# Onsager's bound, improved by the squares of the random-phase approximation: two N–H σ bonds of the guanidinium ion with the three bonds at N4 each 40° out of plane

The guanidinium ion (CH₆N₃⁺, SMILES NC(N)=[NH2+], with its heavy atoms numbered from the left), with the three bonds at N4 each 40° out of plane. Bond lengths in Å: N4–H9, N4–H10 1.01. We keep 4 electrons in 4 localized RHF/6-31G orbitals, and freeze the other 28. Filled in the mean field: 1 = σ(N4–H9), 2 = σ(N4–H10). Empty: 3 = σ*(N4–H9), 4 = σ*(N4–H10). The exchange integrals (pq|pq) listed below are rounded up, to keep the repulsion positive.

H = Σ h_pq E_pq + ½ Σ (pq|rs) (E_pq E_rs − δ_qr E_ps), where E_pq = a†_p↑ a_q↑ + a†_p↓ a_q↓. It is defined by these rounded integrals, in units of 5 millihartree, with h_pq = h_qp and (pq|rs) = (qp|rs) = (rs|pq). Any others are zero.
h11 = −548, h22 = −548, h33 = −352, h44 = −352, h12 = −42, h13 = −42, h14 = −12, h23 = −12, h24 = −42, h34 = −5
(11|11) = 145, (11|22) = 101, (11|33) = 132, (11|44) = 94, (22|22) = 145, (22|33) = 94, (22|44) = 132, (33|33) = 132, (33|44) = 89, (44|44) = 132
(12|12) = 6, (13|13) = 35, (14|14) = 4, (23|23) = 4, (24|24) = 35, (34|34) = 4
(11|12) = 5, (11|13) = 5, (11|14) = 5, (11|23) = 3, (11|24) = 20, (11|34) = 1, (22|12) = 5, (22|13) = 20, (22|14) = 3, (22|23) = 5, (22|24) = 5, (22|34) = 1, (33|12) = 4, (33|13) = −4, (33|14) = 4, (33|23) = 2, (33|24) = 18, (44|12) = 4, (44|13) = 18, (44|14) = 2, (44|23) = 4, (44|24) = −4
(12|13) = −1, (12|14) = 4, (12|23) = 4, (12|24) = −1, (12|34) = 3, (13|14) = −1, (13|24) = 13, (13|34) = 1, (14|23) = 3, (14|34) = 3, (23|24) = −1, (23|34) = 3, (24|34) = 1

Proved bounds are rounded outwards, the gaps between them come from the printed numbers, and a number after “at most” is rounded up. Means, estimates and other approximate numbers below are rounded one at a time, so a list of them can miss its exact total in the last digit, and one that shows as zero may just be small. The bounds and gains that are used to compare choices come from unrounded coefficients, so a proof with rounded ones can differ from them. Choices that are combined are tuned again together, so their gains do not simply add.

The aim is to bound the lowest energy E of 4 electrons from below, by writing H as nonnegative operators plus a one-electron operator. Write E12 for E_pq with p = 1 and q = 2, n1 = E11, T12 = E12 + E21 and |A|² = A†A.

## The repulsion as a sum of squares

Measure the densities from their mean-field values: δn1 = n1 − 2, δn2 = n2 − 2, δn3 = n3 and δn4 = n4. Let X_pq be δn_p for p = q and T_pq for p < q, and W = ½ Σ (pq|rs) X_pq X_rs, summed over p ≤ q and r ≤ s. Then H − W = Σ h_pq E_pq + J − S. Here J is the mean field's Hartree potential less its Hartree energy, and S = ½ Σ (pr|rq) E_pq is the self-interaction:
J = −984 + 492 n1 + 492 n2 + 452 n3 + 452 n4 + 20 T12 + 50 T13 + 16 T14 + 16 T23 + 50 T24 + 4 T34
S = 95 n1 + 95 n2 + 87.5 n3 + 87.5 n4 + 5 T12 + 4 T13 + 3.5 T14 + 3.5 T23 + 4 T24 − T34

Completing the square in each X in turn (a Cholesky factorization) writes W as a sum of squares of Hermitian operators, whose weights are all positive: δn1 73, δn2 37, δn3 5.9, δn4 5.8, T12 2.9, T13 12, T14 0.63, T23 0.58, T24 7.2, T34 0.57. Dropping W, as Onsager did, leaves
H ≥ −984 − 151 n1 − 151 n2 + 12.5 n3 + 12.5 n4 − 27 T12 + 4 T13 + 0.5 T14 + 0.5 T23 + 4 T24
A one-electron operator is least when the lowest eigenvectors of its matrix are filled with two electrons each. Its eigenvalues, rounded down, are −178.11, −124.09, 12.58 and 12.6, so E ≥ −984 − 2·178.11 − 2·124.09 = −1588.4. Here and below, weights and slacks are shown rounded, but the weights' signs and the bounds on the eigenvalues were checked in exact arithmetic.

## A trial state

H is small enough to diagonalize numerically, so we use the ground state and its energy to choose a short trial state, allowing up to seven configurations and 26 determinants in all. For an upper bound, mix these configurations, where |↑↓02⟩ means a†_1↑ a†_2↓ a†_4↑ a†_4↓ acting on the vacuum, and so on:
φ1 = |2200⟩
φ2 = |2002⟩ + |0220⟩
φ3 = |↑↑↓↓⟩ + |↑↓↑↓⟩ − 2|↑↓↓↑⟩ − 2|↓↑↑↓⟩ + |↓↑↓↑⟩ + |↓↓↑↑⟩
φ4 = |0022⟩
φ5 = |↑↓20⟩ − |↓↑20⟩ + |↑↓02⟩ − |↓↑02⟩
The determinant |2200⟩ has the energy −2·548 − 2·548 + 145 + 145 + 4·101 − 2·6 = −1510. By the Slater–Condon rules, the lower triangle of ⟨φi|H + 1510|φj⟩ is
φ1: 0
φ2: 70, 710
φ3: −78, −120, 4608
φ4: 0, 70, −78, 714
φ5: 0, −116, −24, 0, 1464
Take ψ = 200 φ1 − 19 φ2 + 3 φ3 + 2 φ4 − φ5. Then ⟨ψ|H + 1510|ψ⟩ = −320338 and ⟨ψ|ψ⟩ = 40838, so E ≤ −1510 − 320338/40838 ≤ −1517.84.

## Where the slack is

Dropping W treats every X as if it could stay at zero. But in |2200⟩ a transition density T_ia, from an orbital i to an emptier orbital a, has ⟨T_ia²⟩ = n_i − n_a, so the loss should be near ½ Σ (n_i − n_a)(ia|ia) = 35 + 4 + 4 + 35 = 78. The bounds are in fact about 70.56 apart, of which ⟨W⟩ in ψ is 63.51, and 7.04 is the one-electron operator's mean in ψ above its minimum. Rounding accounts for the remaining 0.01.

## Squares that nearly vanish on the ground state

The de-excitation E_ia gives zero on the mean-field state, so a square built around it wastes little. With a little T_ia added, w E_ia + c T_ia = (w + c) E_ia + c E_ai has the form of an annihilation operator of the random-phase approximation. For any C = Σ c_pq X_pq and w > 0,
|w E_ia + C|²/w = w E_ai E_ia + ½ (T_ia C + C T_ia) + C²/w + ½ [E_ai − E_ia, C].
The two middle terms come out of W. The commutator is a one-electron operator, by [E_pq, E_rs] = δ_qr E_ps − δ_ps E_rq. The first term has to be paid for by the gap between the two orbitals' levels, which are the coefficients of n_i and n_a in the bound on H above. The operator E_ai E_ia is at most 2, and vanishes if a is empty or i is full, so for any split w = u + v with u, v ≥ 0,
2u (2 − n_i) + 2v n_a − w E_ai E_ia ≥ 0.
Subtracting this from H raises level i by 2u and lowers level a by 2v. For an estimate take C = c T_ia alone. It uses up the term ½ K T_ia² of W, where K = (ia|ia), when c + c²/w = K/2, and its commutator c (n_a − n_i) then gains c for each electron that i has more than a. The levels meet when 2w + 2c reaches their gap Δ, which gives c = KΔ/(2K + 2Δ).

| excitation i → a | K | Δ | c | w | estimated gain |
| --- | --- | --- | --- | --- | --- |
| 1 → 3 | 35 | 163.5 | 14.41 | 67.3 | 28.8 |
| 1 → 4 | 4 | 163.5 | 1.95 | 79.8 | 3.9 |
| 2 → 3 | 4 | 163.5 | 1.95 | 79.8 | 3.9 |
| 2 → 4 | 35 | 163.5 | 14.41 | 67.3 | 28.8 |

Excitations that share an orbital have to share its distance from the Fermi level, so begin with the best set that share none, leaving out any that gains under a tenth as much as the largest. That is 1 → 3 and 2 → 4, for an estimated gain of 57.6. Once T_ia² is used up, W can stay positive only if its other terms with T_ia go too. So each further X_pq enters C with about (ia|pq)/(1 + 2c/w), less whatever any other squares already take of that coupling. Since all the levels have to fit around one Fermi level, we take w and its split into u and v from a numerical optimization of every coefficient, and then tune them to suit this rule for C.

For 1 → 3 take u = 27 and v = 27:
108 − 54 n1 + 54 n3 − 54 E31E13 ≥ 0
|54 E13 + C13|²/54 ≥ 0, with C13 = 13.68 T13 + 1.9 δn1 + 13.1 δn2 − 4 δn3 + 12.4 δn4 − 0.6 T12 − 0.7 T14 + 0.1 T23 + 4.31 T24 + 0.6 T34
½ [E31 − E13, C13] = −13.68 n1 + 13.68 n3 − 0.05 T12 + 2.95 T13 − 0.3 T14 − 0.3 T23 − 0.35 T34

For 2 → 4 take u = 27 and v = 27:
108 − 54 n2 + 54 n4 − 54 E42E24 ≥ 0
|54 E24 + C24|²/54 ≥ 0, with C24 = 13.68 T24 + 13.1 δn1 + 1.9 δn2 + 12.4 δn3 − 4 δn4 − 0.6 T12 + 4.31 T13 + 0.1 T14 − 0.7 T23 + 0.6 T34
½ [E42 − E24, C24] = −13.68 n2 + 13.68 n4 − 0.05 T12 − 0.3 T14 − 0.3 T23 + 2.95 T24 − 0.35 T34

Subtract all these nonnegative operators from H. An exact Cholesky factorization confirms that what remains of W is still a sum of squares. Its terms in the T_ia² are roughly
0.010 T13² + 2.0 T14² + 2.0 T23² + 0.010 T24²
Dropping it leaves
H ≥ −1200 − 83.32 n1 − 83.32 n2 − 55.18 n3 − 55.18 n4 − 26.9 T12 + 1.05 T13 + 1.1 T14 + 1.1 T23 + 1.05 T24 + 0.7 T34
Its eigenvalues, rounded down, are −110.31, −56.43, −55.88 and −54.4, so E ≥ −1200 − 2·110.31 − 2·56.43 = −1533.48.

The lower bound is at most 15.64 below the upper bound. Evaluating each nonnegative part in ψ shows where that slack lies.

| part | slack |
| --- | --- |
| the bound on E31E13 | 1.04 |
| the square for 1 → 3 | 1.94 |
| the bound on E42E24 | 1.04 |
| the square for 2 → 4 | 1.94 |
| what remains of W | 8.40 |
| the one-electron part | 1.26 |
| rounding of the total and of the rows above | 0.02 |

## What to add next

- A square for another excitation takes its exchange integral out of W, but competes for the same gaps.
- The bound on E_ai E_ia is loose when both electrons have moved from i to a. Squares of pair operators can put that slack to use. A plain square leaves a loss of K − 2c = K²/(K + Δ), which is roughly twice the pair's true correlation energy, so they should win back about half of that.
- Any sum q of the δn is an integer, so q(q + 1) ≥ 0 and q(q − 1) ≥ 0. Subtracting a multiple of the first spends some of W to lower those orbitals' levels, and of the second to raise them, which can leave more room for u and v.
- A leftover term in T_ia lets the one-electron part mix i and a without paying any repulsion. Centring the squares on another density adds that density's potential, which can cancel the term.

With every coefficient optimized numerically, the inequalities used so far would give about −1533.37. The table has a selection of candidates. The last column is how much each candidate would add to that, optimized in the same way (computed, not proved).

| candidate | evidence | gain |
| --- | --- | --- |
| a square for 1 → 4 | what remains of W's T14² term is 3.9 in ψ, and level 4 is now 28.1 above level 1 | 2.35 |
| a square for 2 → 3 | what remains of W's T23² term is 3.9 in ψ, and level 3 is now 28.1 above level 2 | 2.35 |
| pair squares for 1 → 3 | ½ K²/(K + Δ) ≈ 3.09 | 2.51 |
| pair squares for 2 → 4 | ½ K²/(K + Δ) ≈ 3.09 | 2.51 |
| a downward shift of levels 1 and 3 | now at −83.3 and −55.2 | 0.00 |
| an upward shift of levels 1 and 3 | now at −83.3 and −55.2 | 0.00 |
| new centres | T14 has the coefficient 1.1, and level 4 is now 28.1 above level 1 | 0.12 |

Go through the best candidates in order of gain, keeping each that still adds enough to those already kept, up to three now and two more in a second and last round. What counts as enough is set afresh in each round, from its best gain and the distance to the upper bound. Take pair squares for 1 → 3, pair squares for 2 → 4 and a square for 1 → 4, for a bound of about −1525.63.

After that the others would add: a square for 2 → 3, 2.34; a downward shift of levels 1 and 3, 0.00; an upward shift of levels 1 and 3, 0.00; new centres, 0.17.

Take a square for 2 → 3 as well, for a bound of about −1523.29.

## The improved proof

Start again from Onsager's form of H, with new weights and with operators D in place of the C. The weights are found as before, and the D follow the same rule as the C. With that rule and the rounding, the proof can fall short of the optimized bound.

With the pair operator P_p = a_p↓ a_p↑, the bound on E_ai E_ia still holds after subtracting 2u |P_i†|² + 2v |P_a|². Put in their place 2u |P_i† + t P_a†|² + 2v |P_a + t P_i|², which nearly vanish if −t is near the amplitude for moving the pair from i to a. Since 2 (P_a†P_i + P_i†P_a) = T_ia² − 2 E_ai E_ia + n_a − n_i, 2|P_i|² ≤ n_i and 2|P_a†|² ≤ 2 − n_a, that gives
2u (2 − n_i) + 2v n_a + ½ s (T_ia² + n_a − n_i) + u t² (2 − n_a) + v t² n_i − w E_ai E_ia ≥ 0,
where s = 2 (u + v) t and w = u + v + s. We round u t² and v t² up.

For 1 → 3 take u = 22, v = 22 and s = 13, so that t ≈ 0.15:
88.98 − 50.01 n1 + 50.01 n3 + 6.5 T13² − 57 E31E13 ≥ 0
|57 E13 + D13|²/57 ≥ 0, with D13 = 9.11 T13 + 1.9 δn1 + 14.9 δn2 − 4.9 δn3 + 14.3 δn4 − 0.6 T12 − 0.69 T14 + 0.1 T23 + 4.93 T24 + 0.7 T34
½ [E31 − E13, D13] = −9.11 n1 + 9.11 n3 − 0.05 T12 + 3.4 T13 − 0.35 T14 − 0.3 T23 − 0.345 T34

For 2 → 4 take u = 22, v = 22 and s = 13, so that t ≈ 0.15:
88.98 − 50.01 n2 + 50.01 n4 + 6.5 T24² − 57 E42E24 ≥ 0
|57 E24 + D24|²/57 ≥ 0, with D24 = 9.1 T24 + 14.9 δn1 + 1.9 δn2 + 14.3 δn3 − 4.9 δn4 − 0.6 T12 + 4.93 T13 + 0.1 T14 − 0.68 T23 + 0.7 T34
½ [E42 − E24, D24] = −9.1 n2 + 9.1 n4 − 0.05 T12 − 0.3 T14 − 0.35 T23 + 3.4 T24 − 0.34 T34

For 1 → 4 take u = 3.3 and v = 3.3:
13.2 − 6.6 n1 + 6.6 n4 − 6.6 E41E14 ≥ 0
|6.6 E14 + D14|²/6.6 ≥ 0, with D14 = 1.48 T14 + 3.1 δn1 + 1.6 δn2 + 2.4 δn3 + 1.1 δn4 + 2.3 T12 − 0.08 T13 + 1.02 T23 + 0.01 T24 + 1.7 T34
½ [E41 − E14, D14] = −1.48 n1 + 1.48 n4 − 0.005 T12 − 0.85 T13 + T14 + 1.15 T24 − 0.04 T34

For 2 → 3 take u = 3.6 and v = 3.3:
14.4 − 7.2 n2 + 6.6 n3 − 6.9 E32E23 ≥ 0
|6.9 E23 + D23|²/6.9 ≥ 0, with D23 = 1.5 T23 + 1.7 δn1 + 3.1 δn2 + 1.1 δn3 + 2.4 δn4 + 2.3 T12 + 0.01 T13 + 1.06 T14 − 0.08 T24 + 1.7 T34
½ [E32 − E23, D23] = −1.5 n2 + 1.5 n3 − 0.005 T12 + 1.15 T13 + T23 − 0.85 T24 − 0.04 T34

Subtract all these nonnegative operators from H. An exact Cholesky factorization confirms that what remains of W is still a sum of squares. Its terms in the T_ia² are roughly
0.0066 T13² + 0.017 T14² + 0.0080 T23² + 0.020 T24²
Dropping it leaves
H ≥ −1189.56 − 83.8 n1 − 83.19 n2 − 54.72 n3 − 54.69 n4 − 26.89 T12 + 0.3 T13 + 0.15 T14 + 0.15 T23 + 0.3 T24 + 0.765 T34
Its eigenvalues, rounded down, are −110.4, −56.63, −55.46 and −53.94, so E ≥ −1189.56 − 2·110.4 − 2·56.63 = −1523.62.

The lower bound is at most 5.78 below the upper bound. Evaluating each nonnegative part in ψ shows where that slack lies.

| part | slack |
| --- | --- |
| the bound on E31E13 | 0.35 |
| the square for 1 → 3 | 0.40 |
| the bound on E42E24 | 0.35 |
| the square for 2 → 4 | 0.39 |
| the bound on E41E14 | 0.27 |
| the square for 1 → 4 | 0.98 |
| the bound on E32E23 | 0.28 |
| the square for 2 → 3 | 0.98 |
| what remains of W | 0.61 |
| the one-electron part | 1.17 |

## Result

So −1523.62 ≤ E ≤ −1517.84 is proved for this Hamiltonian. The window is 5.78 wide (about 29 millihartree), against the 7.84 by which the upper bound lies below the mean-field determinant. Diagonalizing in floating point gives E ≈ −1517.97, which isn't part of the proof.